Bounds on the magnetization curve of the mixed-spin (1/2, 1) Heisenberg antiferromagnet on the pendant-spin hyperoctagon lattice, J = (1/2, 1)

Spins 1/2 (A sites) and 1 (B sites) sit on the infinite hyperoctagon lattice with one extra site hanging from every site. Its 3D cell has eight sites (A1 to A4, B1 to B4), and A3(0,1,0) is A3 shifted by (0,1,0) cells. Each cell's ten bonds form two symmetry classes:
class 1, J₁ = 1/2: A1–A2, A1–A3(0,1,0), A1–A4(−1,0,−1), A2–A3, A2–A4(−1,0,0), A3–A4 (making a connected net)
class 2, J₂ = 1: A1–B1, A2–B3, A3–B2, A4–B4 (to the pendant sites, making dimers)
H = Σ J Sᵢ·Sⱼ − h Σ Sᶻᵢ counts each bond once, with ħ = 1. Bound the ground-state energy per site e at every h ≥ 0, and the field h* at which all spins become polarized.

Decimal bounds and ranges are rounded outwards (lower ends down, upper ends up). Gaps and the trial energy's size come from the rounded bounds.

Let c₁, c₂ be the mean of ⟨S·S⟩ over each class, and m that of ⟨Sᶻ⟩, which by site letter is m = (1/2)m(A) + (1/2)m(B). Then e = (3/8)c₁ + (1/2)c₂ − hm. A piece with total spin T has Tᶻ ≤ T, so any rising line under its levels, plotted against T, is an operator inequality in Tᶻ. Averaged over the piece's symmetry copies, it holds for these means in any state. S₁, S₂, … are a piece's spins as listed, and a sum of spins shares its letter with its quantum number.

The bond A1–A2 has levels −3/4, 1/4 at T = 0, 1, so c₁ ≥ max[−3/4, 2m(A) − 3/4].
The bond A1–B1 has levels −1, 1/2 at T = 1/2, 3/2, so c₂ ≥ max[−1, (3/2)m(A) + (3/2)m(B) − 7/4].
(a) On the four-arm star {A1, A2, A3(0,1,0), A4(−1,0,−1), B1}, K = S₂+S₃+S₄+S₅ and T = S₁+K give S₁·K = (1/2)T(T+1) − (1/2)K(K+1) − 3/8. Its lowest level for each T is −3/4, −5/4, −7/4, 5/4 at T = 0, 1, 2, 3, and Tᶻ averages to 4m(A) + m(B). So
  3c₁ + c₂ ≥ max[−7/4, 12m(A) + 3m(B) − 31/4].
(b) On the three-arm star {A1, A2, A3(0,1,0), A4(−1,0,−1)}, K = S₂+S₃+S₄ and T = S₁+K give S₁·K = (1/2)T(T+1) − (1/2)K(K+1) − 3/8. Its lowest level for each T is −3/4, −5/4, 3/4 at T = 0, 1, 2, and Tᶻ averages to 4m(A). So
  3c₁ ≥ max[−5/4, 8m(A) − 13/4].

Minimizing e under these, with c₁ ≤ 1/4, c₂ ≤ 1/2, |m(A)| ≤ 1/2 and |m(B)| ≤ 1, gives a broken line:
h | optimal c₁, c₂ | optimal m(A), m(B) | e ≥
0 to 9/8 | −1/4, −1 | 1/4, 1/4 | −19/32 − (1/4)h
9/8 to 3/2 | −5/12, −1/2 | 1/6, 2/3 | −13/32 − (5/12)h
3/2 to 3 | −5/12, 0 | 1/6, 1 | −5/32 − (7/12)h
above 3 | 1/4, 1/2 | 1/2, 1 | 11/32 − (3/4)h
As e is concave in h, and its slope is at least −3/4, only the corners need proof, each by a positive combination of the inequalities:
  h = 0: e = (3/8)c₂ + (1/8)(3c₁ + c₂) ≥ −3/8 − 7/32 = −19/32
  h = 9/8: e = (3/16)(2c₂ − 3m(A) − 3m(B)) + (1/8)(3c₁ + c₂) ≥ −21/32 − 7/32 = −7/8
  h = 3/2: e = (1/4)(2c₂ − 3m(A) − 3m(B)) + (3/8)c₁ ≥ −7/8 − 5/32 = −33/32
  h = 3: e = (3/4)(−m(B)) + (3/8)(c₁ − 2m(A)) + (1/4)(2c₂ − 3m(A) − 3m(B)) ≥ −3/4 − 9/32 − 7/8 = −61/32

Trial states give upper bounds. In the cone state the spins have azimuth 0° at A1, 180° at A2, 0° at A3, 180° at A4, 180° at B1, 180° at B2, 0° at B3, 0° at B4, advancing by 180°, 180° and 180° per cell along the axes, and one polar angle θ. So e ≤ −(11/32) sin²θ + (11/32) cos²θ − (3/4)h cos θ, which is least at cos θ = (6/11)h, up to 1.
State 1 has A1 down and the rest up: c₁ = 0, c₂ = 1/4 and m = 5/8, so e ≤ 1/8 − (5/8)h.
State 2 has all spins up: c₁ = 1/4, c₂ = 1/2 and m = 3/4, so e ≤ 11/32 − (3/4)h.

The pieces are added one at a time below. Gaps are relative to 0.343, the size of the trial energy at h = 0. The last column is what the inequalities allow once e is at most the trial energy, before that is rounded.
h | e ≥ from bonds | with (a) | with (b) | e ≤ | gap | m over its saturated value
0 | −0.782 | −0.594 | −0.594 | −0.343 (cone) | 73% | ≤ 0.62
0.5 | −0.907 | −0.719 | −0.719 | −0.394 (cone) | 95% | ≤ 0.81
1 | −1.032 | −0.844 | −0.844 | −0.548 (cone) | 86% | ≤ 0.91
1.5 | −1.157 | −1.082 | −1.032 | −0.812 (state 1) | 64% | 0.19 to 0.98
2 | −1.407 | −1.357 | −1.323 | −1.156 (state 2) | 49% | 0.42 to 1.00
2.5 | −1.657 | −1.632 | −1.615 | −1.531 (state 2) | 24% | 0.66 to 1.00

Above h = 3 the lower bound equals the polarized state's energy, so h* ≤ 3. The cone is lower than that state up to h = 11/6. Small tilts εu, with u = 4, −4, 4, −4, −1, −1, 1, 1 on A1, A2, A3, A4, B1, B2, B3, B4 and reversed with each step along the first, second or third axis, do better. As Σ(uᵢ − uⱼ)² is 384 and 100 by class, they change a cell's energy by ε²/2 times hΣSᵢuᵢ² − ΣJSᵢSⱼ(uᵢ − uⱼ)² = 36h − 98, which is negative for h < 49/18. So 2.722 ≤ h* ≤ 3.000.